Positive operators on three qubits: is (A + B)² ≥ A²?

X, Y, Z are Pauli matrices, and a string is a product of them. Show that A and B are nonnegative, and decide whether (A + B)² ≥ A², as it would be for numbers.
  (a) A = 4 + Z₁ + 3Z₁X₂; B = 6 − 2X₁X₂ + X₃ + 3X₂X₃
  (b) A = 5 + 3Z₁ + 2Z₁X₂; B = 8 + X₁X₂ + 4X₃ + 3X₂X₃
  (c) A = 7 − 4Z₁ + 2Z₁X₂; B = 9 + 3X₁X₂ + 4X₃ + 2X₂X₃
  (d) A = 3 − Z₁ + Z₁X₂; B = 7 + X₁X₂ − 3X₃ + 3X₂X₃

Bounds are rounded outwards (lower ones down, upper ones up).

(a) A sum Σ aP of mutually anticommuting strings squares to Σ a², so it is at least −√(Σ a²). Splitting the terms into such groups,
  Z₁ + 3Z₁X₂ ≥ −4 (term by term)
and A ≥ 0. Likewise
  −2X₁X₂ + X₃ + 3X₂X₃ ≥ −6 (term by term)
and B ≥ 0. If A and B commuted, that would settle it. But AB − BA = −4iY₁X₂ − 12iY₁.

Anticommuting pairs drop out of the symmetric product: AB + BA = 48 + 20Z₁X₃ + 12Z₁X₂X₃ + 12Z₁ + 36Z₁X₂ − 16X₁X₂ + 8X₃ + 24X₂X₃, and B² = 50 − 4X₁X₂X₃ − 12X₁X₃ − 24X₁X₂ + 6X₂ + 12X₃ + 36X₂X₃. The question is whether M = (A + B)² − A² = AB + BA + B² = 98 + 2H is nonnegative, where H = 10Z₁X₃ + 6Z₁X₂X₃ + 6Z₁ + 18Z₁X₂ − 20X₁X₂ + 10X₃ + 30X₂X₃ − 2X₁X₂X₃ − 6X₁X₃ + 3X₂.

Take these blocks side by side (unnormalized, with Z = 1 on ↑):
  |↑⟩ + 2|↓⟩ on site 1, with ⟨X₁⟩ = 4/5, ⟨Z₁⟩ = −3/5
  |↑↑⟩ − |↑↓⟩ + |↓↑⟩ − |↓↓⟩ on sites 2 and 3, with ⟨X₂⟩ = 1, ⟨X₃⟩ = ⟨X₂X₃⟩ = −1
A term's mean is the product of its parts' means in the blocks. This gives ⟨H⟩ = 10·(−3/5)·(−1) + 6·(−3/5)·(−1) + 6·(−3/5) + 18·(−3/5) − 20·(4/5) + 10·(−1) + 30·(−1) − 2·(4/5)·(−1) − 6·(4/5)·(−1) + 3 = −257/5 = −51.4. Then ⟨M⟩ = 98 + 2·(−51.4) = −4.8, so the inequality is false. M's least eigenvalue (uncertified) is about −4.844.

(b) Grouping the terms,
  3Z₁ + 2Z₁X₂ ≥ −5 (term by term)
and A ≥ 0. Likewise
  X₁X₂ + 4X₃ + 3X₂X₃ ≥ −8 (term by term)
and B ≥ 0. But AB − BA = 6iY₁X₂ + 4iY₁.

Now AB + BA = 80 + 36Z₁X₃ + 34Z₁X₂X₃ + 48Z₁ + 32Z₁X₂ + 10X₁X₂ + 40X₃ + 30X₂X₃, and B² = 90 + 8X₁X₂X₃ + 6X₁X₃ + 16X₁X₂ + 24X₂ + 64X₃ + 48X₂X₃. The question is whether M = AB + BA + B² = 170 + 2H is nonnegative, where H = 18Z₁X₃ + 17Z₁X₂X₃ + 24Z₁ + 16Z₁X₂ + 13X₁X₂ + 52X₃ + 39X₂X₃ + 4X₁X₂X₃ + 3X₁X₃ + 12X₂.

Take these blocks side by side:
  |↑⟩ − 2|↓⟩ on site 1, with ⟨X₁⟩ = −4/5, ⟨Z₁⟩ = −3/5
  |↑⟩ + |↓⟩ on site 2, with ⟨X₂⟩ = 1
  |↑⟩ − |↓⟩ on site 3, with ⟨X₃⟩ = −1
This gives ⟨H⟩ = 18·(−3/5)·(−1) + 17·(−3/5)·(−1) + 24·(−3/5) + 16·(−3/5) + 13·(−4/5) + 52·(−1) + 39·(−1) + 4·(−4/5)·(−1) + 3·(−4/5)·(−1) + 12 = −434/5 = −86.8. Then ⟨M⟩ = 170 + 2·(−86.8) = −3.6, so the inequality is false. M's least eigenvalue is about −3.620.

(c) Grouping the terms,
  −4Z₁ + 2Z₁X₂ ≥ −6 (term by term)
and A ≥ 1. Likewise
  3X₁X₂ + 4X₃ + 2X₂X₃ ≥ −9 (term by term)
and B ≥ 0. But AB − BA = −24iY₁X₂ + 12iY₁.

Now AB + BA = 126 − 24Z₁X₃ − 72Z₁ + 36Z₁X₂ + 42X₁X₂ + 56X₃ + 28X₂X₃, and B² = 110 + 24X₁X₂X₃ + 12X₁X₃ + 54X₁X₂ + 16X₂ + 72X₃ + 36X₂X₃. The question is whether M = AB + BA + B² = 236 + 4H is nonnegative, where H = −6Z₁X₃ − 18Z₁ + 9Z₁X₂ + 24X₁X₂ + 32X₃ + 16X₂X₃ + 6X₁X₂X₃ + 3X₁X₃ + 4X₂.

Take these blocks side by side:
  5|↑⟩ − 4|↓⟩ on site 1, with ⟨X₁⟩ = −40/41, ⟨Z₁⟩ = 9/41
  |↑⟩ + |↓⟩ on site 2, with ⟨X₂⟩ = 1
  |↑⟩ − |↓⟩ on site 3, with ⟨X₃⟩ = −1
This gives ⟨H⟩ = −6·(9/41)·(−1) − 18·(9/41) + 9·(9/41) + 24·(−40/41) + 32·(−1) + 16·(−1) + 6·(−40/41)·(−1) + 3·(−40/41)·(−1) + 4 = −2431/41 ≤ −59.2926. Then ⟨M⟩ = 236 + 4·(−2431/41) = −48/41 ≤ −1.1707, so the inequality is false. M's least eigenvalue is about −1.188.

(d) Grouping the terms,
  −Z₁ + Z₁X₂ ≥ −2 (term by term)
and A ≥ 1. Likewise
  X₁X₂ − 3X₃ + 3X₂X₃ ≥ −7 (term by term)
and B ≥ 0. But AB − BA = −2iY₁X₂ + 2iY₁.

Now AB + BA = 42 + 12Z₁X₃ − 12Z₁X₂X₃ − 14Z₁ + 14Z₁X₂ + 6X₁X₂ − 18X₃ + 18X₂X₃, and B² = 68 − 6X₁X₂X₃ + 6X₁X₃ + 14X₁X₂ − 18X₂ − 42X₃ + 42X₂X₃. The question is whether M = AB + BA + B² = 110 + 2H is nonnegative, where H = 6Z₁X₃ − 6Z₁X₂X₃ − 7Z₁ + 7Z₁X₂ + 10X₁X₂ − 30X₃ + 30X₂X₃ − 3X₁X₂X₃ + 3X₁X₃ − 9X₂.

Take these blocks side by side:
  3|↑⟩ + 2|↓⟩ on site 1, with ⟨X₁⟩ = 12/13, ⟨Z₁⟩ = 5/13
  |↑⟩ − |↓⟩ on site 2, with ⟨X₂⟩ = −1
  |↑⟩ + |↓⟩ on site 3, with ⟨X₃⟩ = 1
This gives ⟨H⟩ = 6·(5/13) − 6·(5/13)·(−1) − 7·(5/13) + 7·(5/13)·(−1) + 10·(12/13)·(−1) − 30 + 30·(−1) − 3·(12/13)·(−1) + 3·(12/13) − 9·(−1) = −721/13 ≤ −55.4615. Then ⟨M⟩ = 110 + 2·(−721/13) = −12/13 ≤ −0.9230, so the inequality is false. M's least eigenvalue is about −0.944.